A lower bound worked in full for H₂CAl with C–H1 at 1.6 Å, (3e, 3o)

The model geometry is planar C2v, with these bond lengths in Å: Al–C 1.98; each C–H 1.10. Angle: H1–C–H2 110°. From there C–H1 is set to 1.6 Å, the pieces moving rigidly. H is the Coulomb Hamiltonian of 3 electrons in the 3 natural orbitals of a ²A″ CASSCF/cc-pVDZ solution, with 9 inner orbitals (8 a′, 1 a″) kept full.

Orbitals (Cs labels; main atomic weights):
1 (a′): σ(C–H1); H1 1s 50%, C 2p 44%
2 (a″): C 2pπ
3 (a′): σ*(C–H1); H1 1s 50%, C 2p 39%

With E_pq = Σ_σ a†_pσ a_qσ, and leaving out the constant energy of the nuclei and inner orbitals, H = Σ h_pq E_pq + ½ Σ (pq|rs)(E_pq E_rs − δ_qr E_ps). The integrals below, rounded to whole millihartrees (mEh), define this finite model, whose lower bounds say nothing about the continuum. Those not related to them by permutation symmetry are zero.
h₁₁ = −1329, h₂₂ = −1097, h₃₃ = −988, h₁₃ = −78
(11|11) = 514, (22|22) = 487, (33|33) = 552, (11|22) = 371, (11|33) = 516, (22|33) = 390
(12|12) = 17, (13|13) = 161, (23|23) = 19
(11|13) = −19, (12|23) = 16, (13|22) = 106, (13|33) = −19

Enclose its lowest doublet energy E by a trial state and a certificate short enough to check.

Energy bounds are rounded outwards (lower ones down, upper ones up), and floors on eigenvalues and the certificate's constant are rounded down. Gaps come from the printed energies.

The determinant Φ with occupations |210⟩ has E₀ = 2h₁₁ + h₂₂ + (11|11) + 2(11|22) − (12|12) = −2516. These orthogonal functions have its spin:
E₃₁²Φ/2, with coupling to Φ (13|13) = 161, lies −2h₁₁ + 2h₃₃ − (11|11) + (33|33) − 2(11|22) + 2(22|33) + (12|12) − (23|23) = 756 above it
E₃₂E₂₁Φ, with squared norm 2 and coupling to Φ h₁₃ + (11|13) + (12|23) + (13|22) = 25
On Φ and these, H − E₀ has the lower triangle [0; 161, 756; 25, −23, 618]. The coefficients 1, −0.21, −0.04 give E ≤ −2516 − 35.678/1.0473 ≤ −2550.06. Full CI, which is numerically exact, gives E ≤ −2550.835, so the correlation energy E₀ − E is 34.835 mEh.

On 3 electrons, H is a sum over pairs of K = (h + h′)/2 + v, where h and h′ act on the pair's two electrons and v is their repulsion. A doublet has on average 1.5 singlet and 1.5 triplet pairs. Each costs at least K's lowest eigenvalue for its spin (the D condition). The normalized pair 11 has 2×(−1329)/2 + 514 = −815.0, and 12 has (−1329 − 1097)/2 + 371 ± 17. Here are K's blocks, as rounded lower triangles, each with a floor on its eigenvalues that was proved by exact elimination.
Singlet 11, 13, 22, 33: [−815.0; −82.0, −481.5; 17.0, 22.6, −610.0; 161.0, −82.0, 19.0, −436.0] ≥ −881.1
Singlet 12, 23: [−825.0; 83.0, −633.5] ≥ −856.0
Triplet 12, 23: [−859.0; −51.0, −671.5] ≥ −872.0
Triplet 13: −803.5
So E ≥ −1.5×881.1 − 1.5×872.0 ≥ −2629.7, a gap of 226% of the correlation energy.

Holes give the Q condition. The full shell has the Fock elements F₁₁ = −1329 + 514 + 2×371 − 17 + 2×516 − 161 = 781, F₂₂ = −1097 + 487 + 2×371 − 17 + 2×390 − 19 = 876, F₃₃ = −988 + 552 + 2×516 − 161 + 2×390 − 19 = 1196 and F₁₃ = 80, and the energy tr(h + F) = −561. Its 3 holes have −F for h and the same repulsion, and form 1.5 singlet and 1.5 triplet pairs.
Singlet 11, 13, 22, 33: [−267.0; −83.4, −311.5; 17.0, 22.6, −389.0; 161.0, −83.4, 19.0, −644.0] ≥ −710.7
Singlet 12, 23: [−440.5; 82.0, −627.0] ≥ −658.0
Triplet 12, 23: [−474.5; −50.0, −665.0] ≥ −677.4
Triplet 13: −633.5
So E ≥ −561 − 1.5×710.7 − 1.5×677.4 ≥ −2643.2, a gap of 265%.

Subtracting squares first does better. Let γ_pq = ⟨E_pq⟩ and Γ_pq,rs = Σ_στ ⟨a†_pσ a†_qτ a_sτ a_rσ⟩ = Γ_qp,sr = Γ_rs,pq in a real state, so that ⟨H⟩ = Σ h_pq γ_pq + ½ Σ (pr|qs) Γ_pq,rs. ‖B‖² is ⟨B†B⟩ summed over any spin components, P†_pq = a†_p↑a†_q↓ + a†_q↑a†_p↓ (one term if p = q), and σ_pq = a†_p σ a_q with Pauli's matrices.
s₁ = ‖P†₁₃ − 0.71P†₁₁ − 0.15P†₃₃‖² = 2.5266 − 1.5041γ₁₁ − 1.0225γ₃₃ + 1.72γ₁₃ + 0.25205Γ₁₁,₁₁ + Γ₁₃,₁₃ + Γ₁₃,₃₁ + 0.01125Γ₃₃,₃₃ − 1.42Γ₁₁,₁₃ + 0.1065Γ₁₁,₃₃ − 0.3Γ₁₃,₃₃
s₂ = ‖σ₁₃ − 0.2σ₃₁ − 0.09σ₂₂‖² = 0.12γ₁₁ + 0.0243γ₂₂ + 3γ₃₃ − 2.08Γ₁₃,₁₃ − 1.04Γ₁₃,₃₁ − 0.0243Γ₂₂,₂₂ + 1.2Γ₁₁,₃₃ + 0.288Γ₁₂,₂₃ + 0.144Γ₁₂,₃₂
s₃ = ‖P†₂₂ + 0.18P†₁₁‖² = 1.0324 − 0.0324γ₁₁ − γ₂₂ + 0.0162Γ₁₁,₁₁ + 0.5Γ₂₂,₂₂ + 0.18Γ₁₁,₂₂

In ⟨H⟩ − 135.9s₁ − 105.3s₂ − 64.2s₃, these coefficients change:
constant: −2.5266×135.9 − 1.0324×64.2 ≥ −409.65
γ₁₁: −1329 + 1.5041×135.9 − 0.12×105.3 + 0.0324×64.2 ≈ −1135.15
γ₂₂: −1097 − 0.0243×105.3 + 64.2 ≈ −1035.36
γ₃₃: −988 + 1.0225×135.9 − 3×105.3 ≈ −1164.94
γ₁₃: −156 − 1.72×135.9 ≈ −389.75
Γ₁₁,₁₁: 257 − 0.25205×135.9 − 0.0162×64.2 ≈ 221.71
Γ₁₃,₁₃: 516 − 135.9 + 2.08×105.3 ≈ 599.12
Γ₁₃,₃₁: 161 − 135.9 + 1.04×105.3 ≈ 134.61
Γ₂₂,₂₂: 243.5 + 0.0243×105.3 − 0.5×64.2 ≈ 213.96
Γ₃₃,₃₃: 276 − 0.01125×135.9 ≈ 274.47
Γ₁₁,₁₃: −38 + 1.42×135.9 ≈ 154.98
Γ₁₁,₂₂: 17 − 0.18×64.2 ≈ 5.44
Γ₁₁,₃₃: 161 − 0.1065×135.9 − 1.2×105.3 ≈ 20.17
Γ₁₂,₂₃: 32 − 0.288×105.3 ≈ 1.67
Γ₁₂,₃₂: 212 − 0.144×105.3 ≈ 196.84
Γ₁₃,₃₃: −38 + 0.3×135.9 = 2.77
Sharing each, unrounded, among its equal moments gives new integrals, and a new K.
Singlet 11, 13, 22, 33: [−691.74; −28.21, −416.31; 5.44, 22.63, −607.44; 20.17, −135.84, 19.00, −616.00] ≥ −697.79
Singlet 12, 23: [−697.25; 1.82, −691.15] ≥ −697.76
Triplet 12, 23: [−731.25; −0.14, −729.15] ≥ −731.27
Triplet 13: at least −685.54
So E ≥ −409.65 − 1.5×697.79 − 1.5×731.27 = −2553.24, a gap of 6.9%, and with the short trial state −2553.24 ≤ E ≤ −2550.06.

What each square buys, with the weights optimized afresh each time:
square | E ≥ with those up to it | E ≥ with all but it
s₁ | −2576.8 | −2623.4
s₂ | −2570.4 | −2576.8
s₃ | −2553.2 | −2570.4

A semidefinite program over all squares of aa, a†a† and a†a (DQG) certifies −2551.408 (a gap of 1.6%, in 0.01 s). Adding T1 and T2′, the sums of two squares of cubic operators whose three-electron terms cancel, gives −2550.836 (exact but for rounding).